Li₃H⁹⁺ as a chain with a short middle bond, lowest π state: a lower bound from the local energy of a combination of Slater functions

An electron moves around these fixed nuclei, with positions (x, y, z) in bohr:
  1: charge 1 at (0, 0, −3.32)
  2: charge 3 at (0, 0, −1.5)
  3: charge 3 at (0, 0, −0.1)
  4: charge 3 at (0, 0, 1.72)
E is the lowest level that is odd in x. In atomic units, without the constant repulsion between the nuclei, H = −∇²/2 + V, where V is the sum over the nuclei of −(charge)/(distance from the nucleus). The lowest such state is χ = x times a positive function, as it has no nodes beyond those that its symmetry forces. Since ∇²χ = 0, ∇²(χf) = χΔf, where Δf = ∇²f + 2∇χ·∇f/χ.
A variational calculation with many Gaussians gives E ≈ −4.6999 (computed). The task is to prove a lower bound without a basis set.

Terms that are alike share a coefficient, and are written as sums:
  Σ is over all the nuclei
  Σ_B is over nucleus 2
  Σ_C is over nucleus 3
  Σ_K is over the pair (2, 3), 1.4 apart
  Σ_L is over the pair (1, 2), 1.8 apart
  Σ_M is over the pair (3, 4), 1.8 apart
Inside a sum, a is the electron's distance from the first nucleus and b from the second. So |∇a| = 1 and Δa = 4/a, and c = ∇a·∇b is the cosine of the angle between the directions to the two nuclei. Also r² = x² + y² + z².

For a positive function P, which may have cusps but no kink across a surface, the local energy of φ = χP is
  W = Hφ/φ = V − ΔP/(2P).
For any state ψ of this symmetry, integration by parts gives ⟨ψ|H − W|ψ⟩ = ∫|∇ψ − ψ∇φ/φ|²/2 ≥ 0, so E ≥ inf W (Barta's inequality). If P is a linear combination of fixed functions, W ≥ a given bound is one linear constraint on the coefficients for each point, so the best bound comes from linear programs, and needs no integrals. Only a few constraints are active. Adding a multiple of f to P changes W at the rate ((V − W)f − Δf/2)/P. The sum of these rates, weighted by the active constraints' Lagrange multipliers, is the rate at which the best bound starts to change, so it gives the coefficient's sign. The exception is an f that outgrows P far away, as a negative coefficient would then make P negative. Limits are for ε → 0⁺. Where W diverges, the constraint is that its leading coefficient is not negative, and the rates are those of that coefficient. The rates use the printed coefficients. Multipliers and optimized values are only computed. The multipliers add up to 1, apart from those where W diverges, and negligible ones are left out. “Proved” means that P > 0 and W ≥ the bound were verified for all configurations by interval arithmetic on boxes, with 1/r as a coordinate far away, and with each pole bounded through its coefficient. Proved bounds are rounded down, and the gaps and their percentages come from the bounds and E as printed.

Far away, W tends to −k²/2 if P falls off as exp(−kr), so the bound can only approach E if k ≤ √(−2E) ≈ 3.07. Start with equal orbitals on all the nuclei, P = Σ(exp(−2.8a)). At a nucleus, W has a pole with coefficient 5.6/P minus the charge. For one nucleus of each kind:
  nucleus 1: P ≈ 1.006, coefficient 4.567
  nucleus 2: P ≈ 1.026, coefficient 2.458
  nucleus 3: P ≈ 1.026, coefficient 2.458
  nucleus 4: P ≈ 1.006, coefficient 2.567
No pole is negative, and E ≥ −6.12 is proved, which leaves a gap of 1.4 to the computed E. W is lowest at (0, 0, −0.8), 0.70 from nuclei 2 and 3, which is constraint (1).

Each new term comes from a scan of simple ones, with exponents and constants sized from the variational calculation. Every candidate in turn is added, with all the coefficients roughly optimized, and is set aside if that fails or makes them very large. One of the rest is picked by how close its bound comes to the computed E, with a penalty for a long formula. The other candidates shown are sampled afterwards, favouring those that gain, but leaving out any that beat it or nearly tie. Pairs of the candidates shown are tried too, though some may be skipped. A pair is kept only if it looks clearly better than those tried that include the term picked and have no tiny coefficient. The search also tries dropping a term that it added earlier. These tries are reported only when they are adopted.

Round 1. About 130 candidates are tried for a term βf, including these:
  f = z² exp(−2.8√(1 + r²))/(1 + r²), Δf = (2/(1 + r²) − 25.2z²/((1 + r²)√(1 + r²)) − 18z²/(1 + r²)² + 7.84r²z²/(1 + r²)² + 14r²z²/((1 + r²)²√(1 + r²)) + 8r²z²/(1 + r²)³) exp(−2.8√(1 + r²)).
  f = Σ_L(a exp(−2.8b)), Δf = Σ_L((4/a − 11.2a/b + 7.84a − 5.6c) exp(−2.8b)). It outgrows P far away, so β ≥ 0.
  f = Σ_M(exp(−2.8b)/(3 + a)), Δf = Σ_M((−11.2/(b(3 + a)) + 7.84/(3 + a) − 4/(a(3 + a)²) + 5.6c/(3 + a)² + 2/(3 + a)³) exp(−2.8b)).
  f = Σ_M((a + b)² exp(−1.4a − 1.4b)), Δf = Σ_M((8(a + b)/a − 5.6(a + b)²/a + 8(a + b)/b − 5.6(a + b)²/b + 4(1 + c) − 11.2(1 + c)(a + b) + 3.92(1 + c)(a + b)²) exp(−1.4a − 1.4b)). It outgrows P far away, so β ≥ 0.
With all the coefficients optimized again:
  f | rate at (1) | best β | bound
  z² exp(−2.8√(1 + r²))/(1 + r²) | 0.19 | 2.3 | −5.70
  Σ_L(a exp(−2.8b)) | 1.0 | 0.25 | −6.02
  Σ_M(exp(−2.8b)/(3 + a)) | −0.0048 | no gain (meaning under about 1% of what is left to gain)
  Σ_M((a + b)² exp(−1.4a − 1.4b)) | −0.82 | no gain
Keep z² exp(−2.8√(1 + r²))/(1 + r²), so that P = Σ(exp(−2.8a)) + βz² exp(−2.8√(1 + r²))/(1 + r²).
With β = 2.3, E ≥ −5.71 is proved, which leaves a gap of 1.0.
At the optimum, the active constraints are:
  (1) (1.4, 0, 0), 1.4 from nucleus 3: multiplier 0.6
  (2) (0, 0, −0.8), 0.70 from nuclei 2 and 3: multiplier 0.4

Round 2. About 130 candidates are tried for a term γf, including these:
  f = Σ_L(exp(−2a − 2b)), Δf = Σ_L((−8/a − 8/b + 8 + 8c) exp(−2a − 2b)).
  f = Σ_M(a² exp(−2.8b)), Δf = Σ_M((10 − 11.2a²/b + 7.84a² − 11.2ac) exp(−2.8b)). It outgrows P far away, so γ ≥ 0.
  f = exp(−2.8√(1 + r²)), Δf = (7.84r²/(1 + r²) + 2.8r²/((1 + r²)√(1 + r²)) − 14/√(1 + r²)) exp(−2.8√(1 + r²)).
  f = Σ_K(b exp(−2.8a)), Δf = Σ_K((4/b − 11.2b/a + 7.84b − 5.6c) exp(−2.8a)). It outgrows P far away, so γ ≥ 0.
  f = z exp(−2.8√(1 + r²))/(1 + r²), Δf = (−19.6z/((1 + r²)√(1 + r²)) − 14z/(1 + r²)² + 7.84r²z/(1 + r²)² + 14r²z/((1 + r²)²√(1 + r²)) + 8r²z/(1 + r²)³) exp(−2.8√(1 + r²)).
  f = Σ_C(a exp(−2.8a)), Δf = Σ_C((4/a − 16.8 + 7.84a) exp(−2.8a)). It outgrows P far away, so γ ≥ 0.
With all the coefficients optimized again:
  f | rates at (1), (2) | weighted sum | best γ | bound
  Σ_L(exp(−2a − 2b)) | −0.0021, −0.027 | −0.012 | −1.0 | −5.69
  Σ_M(a² exp(−2.8b)) | −0.19, −0.011 | −0.12 | no gain
  exp(−2.8√(1 + r²)) | 0.46, −0.085 | 0.24 | 5.6 | −5.29
  Σ_K(b exp(−2.8a)) | −0.050, −2.7 | −1.1 | no gain
  z exp(−2.8√(1 + r²))/(1 + r²) | 0, −0.12 | −0.048 | −0.83 | −5.68
  Σ_C(a exp(−2.8a)) | 1.7, −0.15 | 0.96 | 1.3 | −5.27
Keep Σ_C(a exp(−2.8a)), so that P = Σ(exp(−2.8a)) + βz² exp(−2.8√(1 + r²))/(1 + r²) + γ Σ_C(a exp(−2.8a)).
With γ = 1.2 and β = 10.4, E ≥ −5.28 is proved, which leaves a gap of 0.58.
At the optimum, the active constraints are:
  (1) (0, 0, −0.94), 0.56 from nucleus 2: multiplier 0.58
  (2) (1.1, 0, 0), 1.1 from nucleus 3: multiplier 0.42
  (3) (ε, 0, −0.1), on nucleus 3: the coefficient of 1/ε in W, multiplier 0.025

Round 3. So far k = 2.8. Try other values in P = Σ(exp(−ka)) + βz² exp(−k√(1 + r²))/(1 + r²) + γ Σ_C(a exp(−ka)), optimizing the coefficients for each:
  k = 2.2: −5.64
  k = 2.4: −5.50
  k = 2.6: −5.37
  k = 2.8: −5.27
  k = 3: −5.34
So k stays at 2.8.

Round 4. About 130 candidates are tried for a term δf, including these:
  f = Σ_K(exp(−1.4a − 1.4b)), Δf = Σ_K((−5.6/a − 5.6/b + 3.92(1 + c)) exp(−1.4a − 1.4b)).
  f = Σ_K(exp(−2.8a)/(1 + b)), Δf = Σ_K((−11.2/(a(1 + b)) + 7.84/(1 + b) − 4/(b(1 + b)²) + 5.6c/(1 + b)² + 2/(1 + b)³) exp(−2.8a)).
  f = Σ_C(exp(−2.8a)/(3 + a)), Δf = Σ_C((−11.2/(a(3 + a)) + 7.84/(3 + a) − 4/(a(3 + a)²) + 5.6/(3 + a)² + 2/(3 + a)³) exp(−2.8a)).
  f = Σ_C(exp(−2.8a)), Δf = Σ_C((7.84 − 11.2/a) exp(−2.8a)).
  f = Σ_M((b² − a²) exp(−4b)), Δf = Σ_M((16a²/b − 32b − 16a² + 16ac + 16b²) exp(−4b)).
  f = Σ_B(a exp(−2.8a)), Δf = Σ_B((4/a − 16.8 + 7.84a) exp(−2.8a)).
With all the coefficients optimized again:
  f | rates at (1), (2), (3) | weighted sum | best δ | bound
  Σ_K(exp(−1.4a − 1.4b)) | 0.87, −0.0042, −0.041 | 0.50 | 1.2 | −5.03
  Σ_K(exp(−2.8a)/(1 + b)) | 0.76, −0.045, −0.021 | 0.42 | 0.61 | −5.11
  Σ_C(exp(−2.8a)/(3 + a)) | −0.13, 0.0035, 1.0 | −0.049 | −0.42 | −5.26
  Σ_C(exp(−2.8a)) | −0.46, 0.13, 2.4 | −0.15 | −0.15 | −5.26
  Σ_M((b² − a²) exp(−4b)) | −0.0024, −0.0054, −0.0069 | −0.0038 | no gain
  Σ_B(a exp(−2.8a)) | −0.12, −0.071, −0.083 | −0.10 | no gain
Keep Σ_K(exp(−1.4a − 1.4b)), so that P = Σ(exp(−2.8a)) + βz² exp(−2.8√(1 + r²))/(1 + r²) + γ Σ_C(a exp(−2.8a)) + δ Σ_K(exp(−1.4a − 1.4b)).
With δ = 1, γ = 1.2 and β = 5.7, E ≥ −5.04 is proved, which leaves a gap of 0.34.
At the optimum, the active constraints are:
  (1) (1.4, 0, −1.8), 1.4 from nucleus 2: multiplier 0.915
  (2) (1.2, 0, 0.1), 1.2 from nucleus 3: multiplier 0.08
  (3) (1.3, 0, −1.4), 1.3 from nucleus 2: multiplier 0.005
  (4) (ε, 0, −0.1), on nucleus 3: the coefficient of 1/ε in W, multiplier 0.0039

Round 5. About 130 candidates are tried for a term ηf, including these:
  f = Σ_B(exp(−4a)), Δf = Σ_B((16 − 16/a) exp(−4a)).
  f = Σ_K((a² − b²) exp(−4a)), Δf = Σ_K((−32a + 16b²/a + 16a² − 16b² + 16bc) exp(−4a)).
  f = Σ_K((b − a) exp(−2.8b)), Δf = Σ_K((−4/a + 4/b − 16.8 + 11.2a/b − 7.84a + 7.84b + 5.6c) exp(−2.8b)).
  f = Σ_M(ab exp(−2a − 2b)), Δf = Σ_M((4a/b + 4b/a − 12a − 12b + 2c + 8ab − 4ac − 4bc + 8abc) exp(−2a − 2b)).
  f = Σ_K(exp(−1.4a − 1.4b)/(a + b)), Δf = Σ_K((−5.6/(a(a + b)) − 5.6/(b(a + b)) + 3.92(1 + c)/(a + b) − 4/(a(a + b)²) − 4/(b(a + b)²) + 5.6(1 + c)/(a + b)² + 4(1 + c)/(a + b)³) exp(−1.4a − 1.4b)).
With all the coefficients optimized again:
  f | rates at (1), (2), (3), (4) | weighted sum | best η | bound
  Σ_B(exp(−4a)) | −0.18, −0.016, −0.18, −0.0097 | −0.17 | −0.47 | −4.97
  Σ_K((a² − b²) exp(−4a)) | 0.31, −0.0096, 0.37, −0.019 | 0.28 | 0.13 | −5.00
  Σ_K((b − a) exp(−2.8b)) | 0.0147, 0.0463, 0.0762, −4.73 | −0.00091 | no gain
  Σ_M(ab exp(−2a − 2b)) | −0.0035, 0.021, −0.0064, −0.082 | −0.0019 | no gain
  Σ_K(exp(−1.4a − 1.4b)/(a + b)) | −0.044, −0.048, −0.046, 0.099 | −0.044 | −0.76 | −5.01
Keep Σ_B(exp(−4a)), so that P = Σ(exp(−2.8a)) + βz² exp(−2.8√(1 + r²))/(1 + r²) + γ Σ_C(a exp(−2.8a)) + δ Σ_K(exp(−1.4a − 1.4b)) + η Σ_B(exp(−4a)).
With η = −0.46, δ = 1, γ = 1.2 and β = 4.6, E ≥ −4.98 is proved, which leaves a gap of 0.28.
At the optimum, the active constraints are:
  (1) (1.3, 0, −1.2), 1.3 from nucleus 2: multiplier 0.52
  (2) (1.3, 0, 0.16), 1.3 from nucleus 3: multiplier 0.37
  (3) (1, 0, 1), 1.2 from nucleus 4: multiplier 0.11
  (4) (ε, 0, −0.1), on nucleus 3: the coefficient of 1/ε in W, multiplier 0.068
  (5) (ε, 0, −1.5), on nucleus 2: the coefficient of 1/ε in W, multiplier 0.014

Round 6. About 120 candidates are tried for a term ζf, including these:
  f = Σ_C(a² exp(−2.8a)), Δf = Σ_C((10 − 22.4a + 7.84a²) exp(−2.8a)). It outgrows P far away, so ζ ≥ 0.
  f = Σ_C(a² exp(−10a)), Δf = Σ_C((10 − 80a + 100a²) exp(−10a)).
  f = Σ_K((a − b)² exp(−1.4a − 1.4b)), Δf = Σ_K((8(a − b)/a − 5.6(a − b)²/a − 8(a − b)/b − 5.6(a − b)²/b + 4(1 − c) + 3.92(1 + c)(a − b)²) exp(−1.4a − 1.4b)).
  f = Σ_L((b − a) exp(−2.8b)), Δf = Σ_L((−4/a + 4/b − 16.8 + 11.2a/b − 7.84a + 7.84b + 5.6c) exp(−2.8b)).
  f = z² exp(−2.8√(3 + r²))/(3 + r²), Δf = (2/(3 + r²) − 25.2z²/((3 + r²)√(3 + r²)) − 18z²/(3 + r²)² + 7.84r²z²/(3 + r²)² + 14r²z²/((3 + r²)²√(3 + r²)) + 8r²z²/(3 + r²)³) exp(−2.8√(3 + r²)).
  f = exp(−2.8√(3 + r²)), Δf = (7.84r²/(3 + r²) + 2.8r²/((3 + r²)√(3 + r²)) − 14/√(3 + r²)) exp(−2.8√(3 + r²)).
With all the coefficients optimized again:
  f | best ζ | bound
  Σ_C(a² exp(−2.8a)) | 0.42 | −4.920
  Σ_C(a² exp(−10a)) | −9.5 | −4.969
  Σ_K((a − b)² exp(−1.4a − 1.4b)) | no gain
  Σ_L((b − a) exp(−2.8b)) | no gain
  z² exp(−2.8√(3 + r²))/(3 + r²) | 4.9 | −4.966
  exp(−2.8√(3 + r²)) | 14 | −4.944
Keep Σ_C(a² exp(−2.8a)), so that P = Σ(exp(−2.8a)) + βz² exp(−2.8√(1 + r²))/(1 + r²) + γ Σ_C(a exp(−2.8a)) + δ Σ_K(exp(−1.4a − 1.4b)) + η Σ_B(exp(−4a)) + ζ Σ_C(a² exp(−2.8a)).
With ζ = 0.4, η = −0.45, δ = 1.2, γ = 1.1 and β = 5.3, E ≥ −4.93 is proved, which leaves a gap of 0.23.

So far, P = Σ(exp(−2.8a)) + 5.3z² exp(−2.8√(1 + r²))/(1 + r²) + 1.1 Σ_C(a exp(−2.8a)) + 1.2 Σ_K(exp(−1.4a − 1.4b)) − 0.45 Σ_B(exp(−4a)) + 0.4 Σ_C(a² exp(−2.8a))
gives E ≥ −4.93. The gap is 4.9% of the binding energy, −E.

The search went further. Those steps are left out, as each gained little or was not proved, but they did lead to a better bound. The best one proved is E ≥ −4.903, which leaves a gap of 0.20, and comes from
  P = Σ(exp(−2.8a)) + 5.5z² exp(−2.8√(1 + r²))/(1 + r²) + 1.23 Σ_C(a exp(−2.8a)) + 1.1 Σ_K(exp(−1.4a − 1.4b)) − 0.45 Σ_B(exp(−4a)) + 0.3 Σ_C(a² exp(−2.8a)) + 0.3 Σ_B(a² exp(−4a)).